Bounds on the lowest ²Σ⁺ and ⁴Σ⁺ levels of BH₃⁵⁺ (line, R = 2 bohr)

Three electrons move in the continuum around fixed nuclei: B, H(1), H(2) and H(3) lie on a line in that order, with spacing R, where R = 2. In atomic units Ĥ = h₁ + h₂ + h₃ + 1/r₁₂ + 1/r₁₃ + 1/r₂₃, with h = −∇²/2 − 5/r_B − 1/r_H(1) − 1/r_H(2) − 1/r_H(3). Energies omit the nuclear repulsion, 2·1/2 + 5/2 + 1/4 + 5/4 + 5/6 ≈ 5.833. The point group is C∞v, of whose rotations about the z axis only multiples of 45° are used to sort the states. In each of the sectors ²Σ⁺ (totally symmetric) and ⁴Σ⁺, the levels are E₀ ≤ E₁ ≤ …, with each multiplet counted once. Enclose E₀.

Bounds are rounded outwards (lower ones and ρ down, upper ones up). Percentage gaps come from the printed numbers.

The simplest bound unites the centres. With the hydrogen-like g_A = −∇²/2 − 8/r_A, h = (5/8)g_B + (1/8)g_H(1) + (1/8)g_H(2) + (1/8)g_H(3), so dropping the repulsion and filling each g's shells gives at least −72 for doublets (1s² 2s) and −48 for quartets (1s 2s 2p). The states of h below −1.33 are counted by the eigenvalues above 1 of its Birman–Schwinger kernel. Expanding that in 2024 Sturmians, with a bound on the rest, shows that eigenvalue number 32 is at most 0.995, so there are only 31: 11×σ + 6×π + 3×δ + φ. Gaussian orbitals |i⟩ approximate those, and 3×π + 6×σ + δ more allow for correlation. Bounds on their residuals prove h ≥ Σ eᵢ|i⟩⟨i| − 1.33(1 − P), where P projects on all 45. These are the main ones used below, with their radius about the centre of charge, their mean inverse distance from each kind of centre (which shows where they sit) and their e:

orbital | √⟨r²⟩ | ⟨1/r_B⟩ | ⟨1/r_H(1)⟩ | ⟨1/r_H(2)⟩ | ⟨1/r_H(3)⟩ | e
1σ | 1.54 | 5.01 | 0.50 | 0.25 | 0.17 | −13.449
2σ | 1.22 | 1.14 | 0.83 | 0.32 | 0.19 | −4.353
1π | 1.79 | 1.26 | 0.49 | 0.25 | 0.17 | −4.021
3σ | 2.30 | 1.28 | 0.38 | 0.22 | 0.15 | −3.878
4σ | 1.6 | 0.62 | 1.17 | 0.58 | 0.27 | −3.138
5σ | 2.8 | 0.35 | 0.61 | 1.04 | 0.51 | −2.540
1δ | 2.4 | 0.58 | 0.42 | 0.25 | 0.17 | −2.191
1φ | 3.3 | 0.35 | 0.32 | 0.23 | 0.17 | −1.452

Without repulsion a configuration has its bare energy, the sum of its e. Bazley's projection restores part of the repulsion: by Cauchy–Schwarz, 1/r₁₂ is at least the operator that is (Q r₁₂ Q)⁻¹ on a set Q of orbital pairs and 0 elsewhere. One use of it is to split Ĥ into pairs, as half the sum of hᵢ + hⱼ + 2/rᵢⱼ. Each term is then above −16.218 (³Σ⁺) as a triplet and −21.535 (¹Σ⁺) as a singlet. That gives (3/4)(−16.218 − 21.535) ≥ −28.315 for doublets, which have on average 3/2 pairs of each kind, and (3/2)(−16.218) ≥ −24.327 for quartets, whose three pairs are all triplets. With the three projected repulsions kept together, a state with an electron outside P is only known to lie above the other two electrons' bound plus that electron's −1.33. That is a ceiling on the bounds, at −24.116 − 1.33 = −25.446 for doublets and −16.926 − 1.33 = −18.256 for quartets. With all pairs in Q, the sectors with the lowest bounds are:

sector | lowest configuration | bare | configurations | E₀ ≥
²Σ⁺ | (1σ)² 2σ | −13.449 − 13.449 − 4.353 = −31.251 | 3698 | −26.869
²Π | (1σ)² 1π | −13.449 − 13.449 − 4.021 = −30.919 | 5118 | −26.184
²Δ | (1σ)² 1δ | −13.449 − 13.449 − 2.191 = −29.089 | 3740 | ceiling
²Φ | (1σ)² 1φ | −13.449 − 13.449 − 1.452 = −28.350 | 2462 | ceiling
⁴Σ⁺ | 1σ 2σ 3σ | −13.449 − 4.353 − 3.878 = −21.680 | 1574 | −19.349
⁴Π | 1σ 2σ 1π | −13.449 − 4.353 − 4.021 = −21.823 | 2429 | −19.338
⁴Σ⁻ | 1σ (1π)² | −13.449 − 4.021 − 4.021 = −21.491 | 1132 | −18.741
⁴Δ | 1σ 2σ 1δ | −13.449 − 4.353 − 2.191 = −19.993 | 1737 | ceiling
⁴Φ | 1σ 1π 1δ | −13.449 − 4.021 − 2.191 = −19.661 | 1141 | ceiling

The next bare energies in ²Σ⁺ are (1σ)² 3σ at −30.776, (1σ)² 4σ at −30.036 and (1σ)² 5σ at −29.438. The next bare energies in ⁴Σ⁺ are 1σ 2σ 4σ at −20.940, 1σ 3σ 4σ at −20.465 and 1σ 2σ 5σ at −20.342. With Q limited to pairs of the lowest orbitals (46 s in all), the ceiling and the first two levels' bounds are:

orbitals | ²Σ⁺ ceiling | E₀ ≥ | E₁ ≥ | ⁴Σ⁺ ceiling | E₀ ≥ | E₁ ≥
2 | −25.913 | −28.462 | −27.722 | −18.801 | −20.885 | −20.467
4 | −25.908 | −28.457 | −27.717 | −18.658 | −20.885 | −20.467
5 | −25.871 | −27.680 | −27.293 | −18.336 | −20.145 | −19.590
7 | −25.862 | −27.333 | −26.768 | −18.313 | −19.484 | −19.219
12 | −25.855 | −27.316 | −26.761 | −18.303 | −19.471 | −19.199
18 | −25.844 | −27.303 | −26.746 | −18.300 | −19.447 | −19.189
31 | −25.840 | −27.296 | −26.740 | −18.296 | −19.443 | −19.180
38 | −25.769 | −27.213 | −26.657 | −18.277 | −19.398 | −19.148
45 | −25.446 | −26.869 | −26.317 | −18.256 | −19.349 | −19.117

For a normalized ψ of K symmetrized correlated Gaussians, λ = ⟨Ĥ⟩ is an upper bound and r = (Ĥ − λ)ψ is the residual. If λ < ρ ≤ E₁, then (Ĥ − E₀)(Ĥ − ρ) ≥ 0, which gives Temple's E₀ ≥ λ − ‖r‖²/(ρ − λ). Even with half its kinetic energy, h is certified to stay above −30. So with T the electrons' kinetic energy and any s > 0, Ĥ + c ≥ (T + s)/2 for c = 90 + s/2. Dividing the product by Ĥ + c discounts the residual's short wavelengths, and gives the weighted bound E₀ ≥ λ − μ(ρ + c)/(ρ − λ) for a certified μ ≥ 2⟨r|(T + s)⁻¹|r⟩. Both norms are rounded up far enough to cover the rounding of λ.

²Σ⁺ has ρ = −26.317, s = 20 and c = 100:

K | λ | ‖r‖² | μ | Temple's bound | weighted bound | seconds
4 | −26.386 | 189 | 0.285 | −2765.6 | −330.729 | 0.2
8 | −26.508 | 107 | 0.0954 | −586.8 | −63.311 | 0.5
16 | −26.561 | 99.0 | 0.0586 | −432.3 | −44.257 | 1.1
32 | −26.593 | 46.3 | 0.0200 | −194.4 | −31.933 | 3.3
64 | −26.603 | 30.2 | 0.00542 | −132.2 | −28.000 | 12
128 | −26.605 | 14.8 | 0.00108 | −78.0 | −26.882 | 49
256 | −26.6055 | 8.25 | 0.000178 | −55.3 | −26.6510 | 190

In the last row ρ − λ = 0.2885, so the weighted bound subtracts 0.000178·73.683/0.2885 ≤ 0.0455.

⁴Σ⁺ has ρ = −19.117, s = 20 and c = 100:

K | λ | ‖r‖² | μ | Temple's bound | weighted bound | seconds
4 | −19.025 | 134 | 0.242 | no bound | no bound | 0.3
8 | −19.170 | 92.0 | 0.127 | −1755.1 | −212.984 | 0.7
16 | −19.250 | 56.4 | 0.0540 | −443.4 | −52.090 | 2.0
32 | −19.282 | 38.9 | 0.0208 | −255.1 | −29.479 | 5.5
64 | −19.293 | 22.7 | 0.00597 | −148.3 | −22.037 | 18
128 | −19.296 | 13.8 | 0.00149 | −96.4 | −19.970 | 57
256 | −19.297 | 7.71 | 0.000394 | −62.2 | −19.475 | 180

In the last row ρ − λ = 0.180, so the weighted bound subtracts 0.000394·80.883/0.180 ≤ 0.178.

Here are the lower bounds together. In brackets is each one's gap to the best upper bound, relative to the ionization energy (the ion's ground energy, from a separate trial function, less this level's upper bound: −23.865 + 26.605 = 2.740 for ²Σ⁺) and the mean electron repulsion (2.037 for ⁴Σ⁺).

method | ²Σ⁺ | ⁴Σ⁺
united centres | −72 (1657%) | −48 (1409%)
bare | −31.251 (170%) | −21.680 (117%)
pairs | −28.315 (62%) | −24.327 (247%)
Bazley, 45 orbitals | −26.869 (9.6%) | −19.349 (2.6%)
Temple | −55.3 (1047%) | −62.2 (2106%)
weighted | −26.6510 (1.7%) | −19.475 (8.7%)
E₀ ∈ | [−26.6510, −26.6055] | [−19.349, −19.297]

⁴Σ⁺ − ²Σ⁺ is in [7.2565, 7.3540], and the first row whose bound on ⁴Σ⁺ proves that order is "bare". Adding at least 5.833 for the centres puts ²Σ⁺ above −20.818, at least 1.654 above separated ground-state B³⁺ + H + H⁺ + H⁺ (at most −(5 − 5/16)² − 1/2 ≤ −22.472, by a screened 1s² trial function). The lowest doublet is ²Σ⁺, as the same methods give ²Π ≥ −26.184 and at least −25.446 in every other sector. With only ⁴Π ≥ −19.338 from Bazley's projection, this does not prove ⁴Σ⁺ to be the lowest quartet. The last trial functions have these means, which are not bounds (Σ runs over the electrons or their pairs, and equivalent centres are averaged):

state | kinetic energy | r₁₂ | Σ1/rᵢⱼ | Σ1/r_B | Σ1/r_H(1) | Σ1/r_H(2) | Σ1/r_H(3)
²Σ⁺ | 23.131 | 1.47 | 4.048 | 10.027 | 2.133 | 0.948 | 0.567
⁴Σ⁺ | 16.057 | 1.88 | 2.037 | 6.805 | 1.954 | 0.872 | 0.539